The magnetization curve of the spin-(½, 1, ½) Heisenberg three-leg ladder

Each cell n ∈ ℤ has spins aₙ, bₙ and cₙ of lengths ½, 1 and ½ (ħ = 1), and

H = H₀ − h Sᶻ_total, with H₀ = Σₙ [aₙ·aₙ₊₁ + bₙ·bₙ₊₁ + cₙ·cₙ₊₁ + 1.5 (aₙ·bₙ + bₙ·cₙ)].

Bound M, the ground state's Sᶻ per cell, for h ≥ 0.

Bounds on energies, M and h are rounded outwards (lower ones down, upper ones up). Widths come from the printed bounds.

Let e(h) be the ground-state energy per cell. At h = 4, the translates of

K = a₁·a₂ + b₁·b₂ + c₁·c₂ + 0.75 a₁·b₁ + 0.75 a₂·b₂ + 0.75 b₁·c₁ + 0.75 b₂·c₂ − 2 aᶻ₁ − 2 aᶻ₂ − 2 bᶻ₁ − 2 bᶻ₂ − 2 cᶻ₁ − 2 cᶻ₂

add up to H. The lowest sectors of K begin at −5.890 for total Sᶻ = 1 (30 states), −6.410 for 2 (17), −6.151 for 3 (6) and −5 for 4 (1). So e(4) ≥ −6.410.

Below, L ≤ e comes in the same way from clusters of up to ten spins, with optimized weights. These are separate certificates, which are not printed, and L(4) = −6.178 improves on the bound from K. A matrix-product state with ⟨H₀⟩ ≤ ε and magnetization m (both rounded safely) gives e ≤ U = ε − hm, rounded up. Reversing all spins shows that M ≥ 0 for h > 0. A ground state at h is a trial state at h′, so (h′ − h)M ≤ U(h) − L(h′), and the best h′ on each side gives the last column. A cluster certificate proves M = 2 for h > 6.303.

h | ε | m | U | L | proved M
0 | −3.9581 | 0 | −3.9581 | −4.119 | within ±0.25
0.5 | −3.9331 | 0.0619 | −3.964 | −4.137 | 0 to 0.37
1 | −3.8239 | 0.2076 | −4.0315 | −4.202 | 0 to 0.52
1.5 | −3.6343 | 0.3591 | −4.1729 | −4.333 | 0.03 to 0.66
2 | −3.3589 | 0.5164 | −4.3917 | −4.542 | 0.18 to 0.81
2.5 | −2.9978 | 0.6768 | −4.6898 | −4.832 | 0.35 to 0.97
3 | −2.5495 | 0.8398 | −5.0689 | −5.196 | 0.52 to 1.11
3.5 | −2.0191 | 1.003 | −5.5296 | −5.656 | 0.69 to 1.28
4 | −1.4104 | 1.1653 | −6.0716 | −6.178 | 0.87 to 1.41
4.5 | −0.7256 | 1.3265 | −6.6948 | −6.803 | 1.03 to 1.57
5 | 0.0302 | 1.4856 | −7.3978 | −7.481 | 1.21 to 1.71
5.5 | 0.8426 | 1.6404 | −8.1796 | −8.259 | 1.39 to 1.83
6 | 1.7681 | 1.8012 | −9.0391 | −9.098 | 1.56 to 1.93
6.5 | 3 | 2 | −10 | −10 | 2

The trial magnetization rises at every step of this grid until it saturates.

At h = 3, the rows 2 and 4 give (−4.542 + 5.0689)/1 ≤ M ≤ (−5.0689 + 6.178)/1. That interval depends on the cluster (a run of sites in the order a₁, b₁, c₁, a₂, …) as follows.

best of up to three clusters of each length, by the sum of both L | L(2) | L(4) | M(3) | width, as a part of saturation | time
a₁…c₂ | −4.89 | −6.41 | 0.17 to 1.35 | 59% | 0.1 s
b₁…b₃ | −4.707 | −6.233 | 0.36 to 1.17 | 41% | 0.4 s
a₁…b₃ | −4.619 | −6.201 | 0.44 to 1.14 | 35% | 0.9 s
a₁…c₃ | −4.543 | −6.178 | 0.52 to 1.11 | 30% | 1 s
first table (up to 10 spins) | −4.542 | −6.178 | 0.52 to 1.11 | 30% | 4 s

The rounded table can't prove an exactly flat plateau, but it limits how wide one can be. A state of magnetization M has ⟨H₀⟩ ≥ L + hM for every row of the first table. To be a ground state it must lie at or below every trial energy, which is possible only between the fields listed here for chosen values of M.

M | ⟨H₀⟩ ≥ | lowest h | highest h
0 | −4.119 | 0 | (−3.6343 + 4.119)/0.3591 ≤ 1.35
1 | −2.156 | (−2.156 + 2.9978)/(1 − 0.6768) ≥ 2.60 | (−0.7256 + 2.156)/(1.3265 − 1) ≤ 4.39